A ladder of bounds on the lowest ¹Σ⁺, ³Σ⁺ and ³Π levels of BeHeH⁵⁺ (line with spacings R and 2R, R = 1 bohr)

Two electrons move in the continuum around fixed nuclei: H, Be and He lie on a line in that order, with spacings R and 2R, where R = 1. In atomic units Ĥ = h₁ + h₂ + 1/r₁₂, with h = −∇²/2 − 1/r_H − 4/r_Be − 2/r_He. Energies omit the nuclear repulsion, 4/1 + 8/2 + 2/3 ≈ 8.667. The point group is C∞v, of whose rotations about the z axis only multiples of 45° are used to sort the states. In each of the sectors ¹Σ⁺ (totally symmetric), ³Σ⁺ and ³Π (transforming like x), the levels are E₀ ≤ E₁ ≤ …, with each multiplet counted once. Enclose E₀.

Bounds are rounded outwards (lower ones and ρ down, upper ones up). Percentage gaps come from the printed numbers.

The simplest bound unites the centres. With the hydrogen-like g_A = −∇²/2 − 7/r_A, h = (1/7)g_H + (4/7)g_Be + (2/7)g_He, so dropping the repulsion and filling each g's shells gives at least −49 for singlets (1s²) and −30.625 for triplets (1s 2s). The states of h below −1.57 are counted by the eigenvalues above 1 of its Birman–Schwinger kernel. Expanding that in 1518 Sturmians, with a bound on the rest, shows that eigenvalue number 19 is at most 0.963, so there are only 18: 8×σ + 4×π + δ. Gaussian orbitals |i⟩ approximate those, and 6×σ + 3×π + δ more allow for correlation. Bounds on their residuals prove h ≥ Σ eᵢ|i⟩⟨i| − 1.57(1 − P), where P projects on all 32. These are the main ones used below, with their radius about the centre of charge, their mean inverse distance from each kind of centre (which shows where they sit) and their e:

orbital | √⟨r²⟩ | ⟨1/r_H⟩ | ⟨1/r_Be⟩ | ⟨1/r_He⟩ | e
1σ | 0.616 | 1.01 | 4.00 | 0.50 | −10.006
2σ | 1.45 | 0.53 | 0.73 | 1.58 | −4.549
3σ | 1.55 | 1.51 | 1.12 | 0.58 | −4.086
1π | 1.28 | 0.76 | 1.10 | 0.48 | −3.671
4σ | 1.5 | 0.54 | 1.00 | 1.02 | −3.341
2π | 2.0 | 0.50 | 0.59 | 0.65 | −2.438
5σ | 2.2 | 0.61 | 0.61 | 0.53 | −2.268
3π | 2.6 | 0.51 | 0.58 | 0.35 | −1.961
4π | 2.6 | 0.45 | 0.45 | 0.49 | −1.630

¹Σ⁺ has 14·15/2 (σ⊗σ) + 7·8/2 (π⊗π) + 2·3/2 (δ⊗δ) = 136 configurations. ³Σ⁺ has 14·13/2 (σ⊗σ) + 7·6/2 (π⊗π) + 2·1/2 (δ⊗δ) = 113 configurations. ³Π has 14·7 (σ⊗π) + 7·2 (π⊗δ) = 112 configurations. Without repulsion a configuration has its bare energy, the sum of its e. A state with an electron outside P is only known to lie above −10.006 − 1.57 = −11.576, a ceiling on every bound from these orbitals. Bazley's projection restores part of the repulsion: by Cauchy–Schwarz, 1/r₁₂ is at least the operator that is (Q r₁₂ Q)⁻¹ on a set Q of configurations and 0 elsewhere, so that replacement lowers every level.

Alone in Q, a configuration is lifted by 1/⟨r₁₂⟩, which is less than its true ⟨1/r₁₂⟩, while the others stay at their bare energies. The lowest few are:

sector | configuration | bare | ⟨r₁₂⟩ | bare + 1/⟨r₁₂⟩ | ⟨1/r₁₂⟩
¹Σ⁺ | (1σ)² | −10.006 − 10.006 = −20.012 | 0.5470 | −18.18 | 2.50
¹Σ⁺ | 1σ 2σ | −10.006 − 4.549 = −14.555 | 1.693 | −13.96 | 0.742
¹Σ⁺ | 1σ 3σ | −10.006 − 4.086 = −14.092 | 1.265 | −13.30 | 1.11
¹Σ⁺ | 1σ 4σ | −10.006 − 3.341 = −13.347 | 1.563 | −12.71 | 0.949
³Σ⁺ | 1σ 2σ | −10.006 − 4.549 = −14.555 | 1.723 | −13.97 | 0.683
³Σ⁺ | 1σ 3σ | −10.006 − 4.086 = −14.092 | 1.326 | −13.34 | 0.909
³Σ⁺ | 1σ 4σ | −10.006 − 3.341 = −13.347 | 1.594 | −12.72 | 0.778
³Σ⁺ | 1σ 5σ | −10.006 − 2.268 = −12.274 | 2.140 | −11.81 | 0.585
³Π | 1σ 1π | −10.006 − 3.671 = −13.677 | 1.224 | −12.86 | 0.979
³Π | 1σ 2π | −10.006 − 2.438 = −12.444 | 2.036 | −11.95 | 0.575
³Π | 1σ 3π | −10.006 − 1.961 = −11.967 | 2.370 | −11.55 | 0.545
³Π | 1σ 4π | −10.006 − 1.630 = −11.636 | 2.622 | −11.25 | 0.447

With Q made of all configurations of the lowest orbitals (18 s in all), each sector's first two levels are bounded as follows:

orbitals | size of Q in ¹Σ⁺ | E₀ ≥ | E₁ ≥ | size of Q in ³Σ⁺ | E₀ ≥ | E₁ ≥ | size of Q in ³Π | E₀ ≥ | E₁ ≥
1 | 1 | −18.184 | −14.555 | 0 | −14.555 | −14.092 | 0 | −13.677 | −12.444
2 | 3 | −18.181 | −14.092 | 1 | −14.092 | −13.975 | 0 | −13.677 | −12.444
3 | 6 | −18.150 | −13.964 | 3 | −13.974 | −13.347 | 0 | −13.677 | −12.444
5 | 7 | −18.144 | −13.964 | 3 | −13.974 | −13.347 | 3 | −12.858 | −12.444
8 | 13 | −18.105 | −13.946 | 7 | −13.960 | −13.285 | 8 | −12.849 | −11.967
13 | 22 | −18.101 | −13.935 | 13 | −13.950 | −13.282 | 18 | −12.825 | −11.942
18 | 47 | −18.084 | −13.934 | 34 | −13.950 | −13.259 | 36 | −12.822 | −11.937
26 | 79 | −18.032 | −13.923 | 61 | −13.942 | −13.233 | 72 | −12.791 | −11.910
32 | 136 | −17.856 | −13.918 | 113 | −13.937 | −13.200 | 112 | −12.771 | −11.906

For a normalized ψ of K symmetrized correlated Gaussians, λ = ⟨Ĥ⟩ is an upper bound and r = (Ĥ − λ)ψ is the residual. If λ < ρ ≤ E₁, then (Ĥ − E₀)(Ĥ − ρ) ≥ 0, which gives Temple's E₀ ≥ λ − ‖r‖²/(ρ − λ). Even with half its kinetic energy, h is certified to stay above −19.9. So with T the electrons' kinetic energy and any s > 0, Ĥ + c ≥ (T + s)/2 for c = 39.8 + s/2. Dividing the product by Ĥ + c discounts the residual's short wavelengths, and gives the weighted bound E₀ ≥ λ − μ(ρ + c)/(ρ − λ) for a certified μ ≥ 2⟨r|(T + s)⁻¹|r⟩. Both norms are rounded up far enough to cover the rounding of λ.

¹Σ⁺ has ρ = −13.918, s = 10 and c = 44.8:

K | λ | ‖r‖² | μ | Temple's bound | weighted bound | seconds
2 | −17.319 | 119 | 0.714 | −52.4 | −23.803 | 0.1
4 | −17.566 | 82.9 | 0.205 | −40.3 | −19.302 | 0.2
8 | −17.645 | 41.7 | 0.0427 | −28.9 | −17.999 | 0.4
16 | −17.6605 | 18.9 | 0.00590 | −22.72 | −17.7092 | 0.9
32 | −17.66298 | 7.38 | 0.000757 | −19.64 | −17.66923 | 1.9
64 | −17.663273 | 3.20 | 6.48×10⁻⁵ | −18.518 | −17.663808 | 5.3
128 | −17.6632963 | 1.44 | 5.02×10⁻⁶ | −18.048 | −17.6633377 | 16

In the last row ρ − λ = 3.7452963, so the weighted bound subtracts 5.02×10⁻⁶·30.882/3.7452963 ≤ 0.0000414.

³Σ⁺ has ρ = −13.2, s = 10 and c = 44.8:

K | λ | ‖r‖² | μ | Temple's bound | weighted bound | seconds
4 | −13.764 | 56.3 | 0.247 | −113.6 | −27.604 | 0.2
8 | −13.876 | 34.7 | 0.0678 | −65.3 | −17.046 | 0.5
16 | −13.916 | 24.5 | 0.0258 | −48.2 | −15.055 | 1.0
32 | −13.9281 | 11.1 | 0.00453 | −29.2 | −14.1248 | 2.2
64 | −13.9300 | 5.23 | 0.000516 | −21.10 | −13.9524 | 5.3
128 | −13.93027 | 1.92 | 4.30×10⁻⁵ | −16.56 | −13.93214 | 15
256 | −13.930289 | 0.945 | 6.60×10⁻⁶ | −15.23 | −13.930575 | 52

In the last row ρ − λ = 0.730289, so the weighted bound subtracts 6.60×10⁻⁶·31.6/0.730289 ≤ 0.000286.

³Π has ρ = −11.906, s = 10 and c = 44.8 (its Gaussians also reach ³Φ, which Bazley's bound puts above −11.576):

K | λ | ‖r‖² | μ | Temple's bound | weighted bound | seconds
4 | −12.658 | 51.5 | 0.156 | −81.2 | −19.482 | 0.3
8 | −12.727 | 31.7 | 0.0438 | −51.4 | −14.482 | 0.7
16 | −12.750 | 17.2 | 0.00953 | −33.2 | −13.122 | 1.6
32 | −12.7552 | 6.43 | 0.00165 | −20.33 | −12.8192 | 3.4
64 | −12.7558 | 4.30 | 0.000320 | −17.82 | −12.7682 | 8.7
128 | −12.75597 | 1.68 | 6.65×10⁻⁵ | −14.74 | −12.75855 | 23
256 | −12.755998 | 1.30 | 1.52×10⁻⁵ | −14.29 | −12.756587 | 84

In the last row ρ − λ = 0.849998, so the weighted bound subtracts 1.52×10⁻⁵·32.894/0.849998 ≤ 0.000589.

Here are the lower bounds together. In brackets is each one's gap to the best upper bound, relative to the ionization energy (the ion's ground energy, from a separate trial function, less this level's upper bound: −10.003 + 17.663 = 7.660 for ¹Σ⁺, −10.003 + 13.930 = 3.927 for ³Σ⁺, −10.003 + 12.755 = 2.752 for ³Π).

method | ¹Σ⁺ | ³Σ⁺ | ³Π
united centres | −49 (409%) | −30.625 (425%) | −30.625 (649%)
bare | −20.012 (31%) | −14.555 (16%) | −13.677 (33%)
Bazley, one configuration | −18.184 (6.8%) | −14.092 (4.1%) | −12.861 (3.8%)
Bazley, 32 orbitals | −17.856 (2.5%) | −13.937 (0.17%) | −12.771 (0.55%)
Temple | −18.048 (5.0%) | −15.23 (33%) | −14.29 (56%)
weighted | −17.6633377 (0.00054%) | −13.930575 (0.0073%) | −12.756587 (0.021%)
E₀ ∈ | [−17.6633377, −17.6632963] | [−13.930575, −13.930289] | [−12.756587, −12.755998]

³Σ⁺ − ¹Σ⁺ is in [3.7327213, 3.7330487], and the first row whose bound on ³Σ⁺ proves that order is "bare". ³Π − ¹Σ⁺ is in [4.9067093, 4.9073397], and the first row whose bound on ³Π proves that order is "bare". Adding at least 8.666 for the centres puts ¹Σ⁺ above −8.998, at least 4.599 above separated ground-state Be²⁺ + He²⁺ + H⁺ (at most −(4 − 5/16)² ≤ −13.597, by a screened 1s² trial function). Adding at least 8.666 for the centres puts ³Σ⁺ above −5.265, at least 4.735 above separated ground-state Be³⁺ + He⁺ + H⁺ (−8 − 2 = −10). The lowest triplet is ³Σ⁺, as the same methods give ³Π ≥ −12.756587, ³Δ ≥ −11.577 and at least −11.576 in every other sector. The last trial functions have these means, which are not bounds (Σ runs over the electrons, and equivalent centres are averaged):

state | kinetic energy | r₁₂ | 1/r₁₂ | Σ1/r_H | Σ1/r_Be | Σ1/r_He
¹Σ⁺ | 13.661 | 0.618 | 2.190 | 2.034 | 7.372 | 0.996
³Σ⁺ | 9.993 | 1.93 | 0.577 | 1.412 | 4.594 | 2.356
³Π | 9.662 | 1.41 | 0.855 | 1.703 | 4.902 | 0.980